Choosing moments to bound the energy of a C₁₂H₁₂ hydrocarbon with one pentagon in the Hubbard model

The molecule is C₁₂H₁₂, with the SMILES C=CC=CC(C=C)=C1C=CC=C1. Its 12 carbons, numbered in that order, have one π orbital each, and the 12 bonds are 1–2–…–7, 8–9–10–11–12, 5–8 and 8–12. The Hamiltonian is H = −t Σ hᵢⱼ + U Σ nᵢ↑nᵢ↓, where hᵢⱼ = Σσ (c†ᵢσ cⱼσ + h.c.) hops along a bond. Here t = 1 and U = 4, so energies are in units of t.

E₀ is the lowest energy of this finite lattice model with 12 π electrons. Which of 11 families of constraints raise a lower bound on it most cheaply?

Bounds are rounded outwards (lower ones down, upper ones up), and in the table of candidates, shares between 1.5% and 2% are rounded down. Unless stated otherwise, gaps and percentages come from the printed numbers.

The Hückel levels are −2.261, −1.776, −1.445, −0.836, −0.618 (twice), 0.097, 0.762, 1.294, 1.618 (twice) and 2.165, so 12 free electrons close a shell below a gap of 0.715, at a total of −15.11. With the interaction, the best determinant found, which breaks spin symmetry with |n↑ − n↓| up to 0.88, gives E₀ ≤ −5.242, and a Lanczos vector of spin 0 over 853,776 determinants gives E₀ ≤ −6.748. Their difference, 1.506, serves as the correlation energy.

A ground state makes the matrix ⟨A†B⟩ positive semidefinite for A, B in any list of operators, and has ⟨A†(Σnᵢ − 12)⟩ = 0, so the least ⟨H⟩ under these conditions is a lower bound. The first list has 1, cᵢσ, nᵢ, nᵢ↑nᵢ↓, cᵢ↑cᵢ↓, the spins Sᵢ and their adjoints. Averaging over spin rotations and the symmetry (9↔12, 10↔11) leaves 354 unknown moments, and the bound is −14.818. No state has the optimal moments found. They make atom 2 empty, single and double with probabilities p₀ = 0.000, p₁ = 1.000 and p₂ = 0.000, for which Cauchy–Schwarz limits √(⟨h₁₂⟩² + ⟨h₂₃⟩²) to √(8p₁)(√p₀ + √p₂) = 0.00, yet they have √(1.720² + 0.990²) = 1.98.

At atom 5 the equations of motion are
  [c₅↑, H] = −c₄↑ − c₆↑ − c₈↑ + 4n₅↓c₅↑,
  [n₅↓c₅↑, H] = 4n₅↓c₅↑ − (n₅↓c₄↑ − S⁻₅c₄↓ + c†₄↓c₅↑c₅↓) − (n₅↓c₆↑ − S⁻₅c₆↓ + c†₆↓c₅↑c₅↓) − (n₅↓c₈↑ − S⁻₅c₈↓ + c†₈↓c₅↑c₅↓).
They suggest some of these 11 candidates, each taken together with adjoints, spin-rotated images and i ↔ j:
- Hubbard operators: nᵢ↓cᵢ↑ on the 12 atoms
- spin-flip hops: c†ᵢ↑cⱼ↓ on the 12 bonds
- triplet pairs: cᵢ↑cⱼ↑ on the 12 bonds
- spin-dressed electrons: Sᶻᵢcⱼ↑ + S⁻ᵢcⱼ↓ on the 12 bonds
- charge-dressed electrons: nᵢcⱼ↑ on the 12 bonds
- electron triples: cᵢ↑cᵢ↓cⱼ↑ on the 12 bonds
- distant spin dressings: Sᶻᵢcₖ↑ + S⁻ᵢcₖ↓ on the 14 pairs i, k two bonds apart
- distant pairs: cᵢσ cₖσ′ on the 14 pairs i, k two bonds apart
- two-site density matrices: ρ ⪰ 0 on the 12 bonds
- three-site density matrices: ρ ⪰ 0 on the 14 connected triples
- stationarity conditions: ⟨[H, A†B]⟩ = 0, true of any eigenstate, for A and B of the form cᵢ↑ or nᵢ↓cᵢ↑

Each round tries every candidate left. The table gives the share of the remaining gap that it closes, and in brackets the moments that it adds. Of those that close at least 2% and a third of the round's largest share, the best per added moment is kept. A row ends when its family is kept. We stop after six rounds. Figures for sets whose bounds aren't printed use unrounded values.

candidate | round 1 | round 2 | round 3 | round 4 | round 5 | round 6
Hubbard operators | 85% (142) | 73% (113)
spin-flip hops | 4% (193) | 22% (174) | 1% (174) | 11% (153) | 1% (132) | 1.6% (110)
triplet pairs | 0% (41) | 0.1% (41) | 0% (41) | 0% (41) | 0% (41) | 0% (30)
spin-dressed electrons | 0% (357) | 38% (328) | 56% (490)
charge-dressed electrons | 64% (357) | 38% (328) | 16% (490) | 4% (764) | 5% (1033) | 9% (927)
electron triples | 0% (228) | 9% (208) | 0% (208) | 0% (197) | 0% (197) | 0.1% (133)
distant spin dressings | 0% (426) | 19% (426) | 29% (567) | 45% (879)
distant pairs | 1.7% (231) | 12% (231) | 0% (210) | 13% (210) | 0% (193) | 0% (182)
two-site density matrices | 42% (29)
three-site density matrices | 79% (783) | 64% (754) | 35% (722) | 24% (605) | 6% (563)
stationarity conditions | 0% (186) | 0.1% (177) | 0.2% (132) | 1% (132) | 1% (132) | 5% (110)

round | added | moments | largest block | seconds for the kept set | E₀ ≥ | gap/correlation energy
1 | two-site density matrices | 383 | 20 | 0.5 | −11.415 | 310%
2 | Hubbard operators | 496 | 20 | 0.4 | −7.996 | 83%
3 | spin-dressed electrons | 986 | 39 | 1.2 | −7.303 | 37%
4 | distant spin dressings | 1865 | 60 | 4.3 | −7.056 | 20%
5 | three-site density matrices | 2428 | 60 | 11 | −7.037 | 19%
6 | stationarity conditions | 2538 | 60 | 11 | −7.022 | 18%

The spin-dressed electrons work together with the two-site density matrices: they raise the bound by under 0.001 in round 1, but by 1.765 in round 2. Once the Hubbard operators are in, the gain from three-site density matrices falls from 2.986 to 0.435. Leaving one family out of the final set multiplies its gap by 1.00 (two-site density matrices), 2.5 (Hubbard operators), 1.92 (spin-dressed electrons), 1.45 (distant spin dressings), 1.11 (three-site density matrices) and 1.05 (stationarity conditions).

Here are some uncertified moments of the optima found, beside the symmetry-averaged trial state's. Some spin correlations are left out.

moment | round 1 | round 2 | round 6 | trial state
⟨n₁⟩ | 0.998 | 1.000 | 1.000 | 0.999
⟨n₂⟩ | 1.001 | 1.000 | 1.000 | 0.999
⟨n₃⟩ | 0.999 | 1.000 | 0.998 | 0.996
⟨n₄⟩ | 0.987 | 1.000 | 0.998 | 0.995
⟨n₅⟩ | 0.989 | 0.995 | 0.989 | 0.980
⟨n₁↑n₁↓⟩ | 0.066 | 0.058 | 0.067 | 0.072
⟨n₂↑n₂↓⟩ | 0.067 | 0.098 | 0.097 | 0.099
⟨n₃↑n₃↓⟩ | 0.066 | 0.088 | 0.093 | 0.097
⟨n₄↑n₄↓⟩ | 0.054 | 0.086 | 0.094 | 0.099
⟨n₅↑n₅↓⟩ | 0.041 | 0.102 | 0.108 | 0.114
⟨h₁₂⟩ | 1.356 | 1.216 | 1.214 | 1.288
⟨h₂₃⟩ | 1.357 | 0.980 | 0.815 | 0.734
⟨h₃₄⟩ | 1.293 | 1.072 | 1.124 | 1.201
⟨h₄₅⟩ | 1.115 | 0.943 | 0.840 | 0.738
⟨h₅₆⟩ | 1.143 | 0.894 | 0.734 | 0.683
⟨S₁·S₂⟩ | – | – | −0.493 | −0.534
⟨S₂·S₃⟩ | – | – | −0.249 | −0.185
⟨S₃·S₄⟩ | – | – | −0.441 | −0.453
⟨S₄·S₅⟩ | – | – | −0.260 | −0.172

The mean occupations per one-electron orbital, each rounded on its own, are:

level | round 1 | round 2 | round 6 | trial state
−2.261 | 1.990 | 1.909 | 1.848 | 1.847
−1.776 | 1.994 | 1.866 | 1.821 | 1.805
−1.445 | 1.875 | 1.819 | 1.774 | 1.767
−0.836 | 1.989 | 1.628 | 1.637 | 1.635
−0.618 | 1.767 | 1.468 | 1.497 | 1.552
0.097 | 0.478 | 0.881 | 0.719 | 0.624
0.762 | 0.011 | 0.392 | 0.364 | 0.348
1.294 | 0.099 | 0.201 | 0.258 | 0.275
1.618 | 0.009 | 0.139 | 0.214 | 0.219
2.165 | 0.013 | 0.089 | 0.158 | 0.158

With the multipliers checked in interval arithmetic, the families kept give −7.022 ≤ E₀ ≤ −6.748. For other values of U, here is the bracket with the first list and Hubbard operators, and the share of it that one more family closes.

U | 1 | 2 | 8 | 16
E₀ ≤ | −12.289 | −9.954 | −3.844 | −2.001
E₀ ≥ | −12.500 | −10.604 | −5.132 | −2.861
spin-flip hops | 0% | 0% | 0% | 0%
triplet pairs | 0% | 0% | 0% | 0%
spin-dressed electrons | 59% | 58% | 57% | 61%
charge-dressed electrons | 24% | 16% | 17% | 15%
electron triples | 0% | 0% | 0% | 0%
distant spin dressings | 48% | 39% | 20% | 10%
distant pairs | 0% | 0% | 0% | 0%
two-site density matrices | 0% | 0% | 0% | 0%
three-site density matrices | 27% | 32% | 43% | 51%
stationarity conditions | 0.2% | 0.1% | 0% | 0%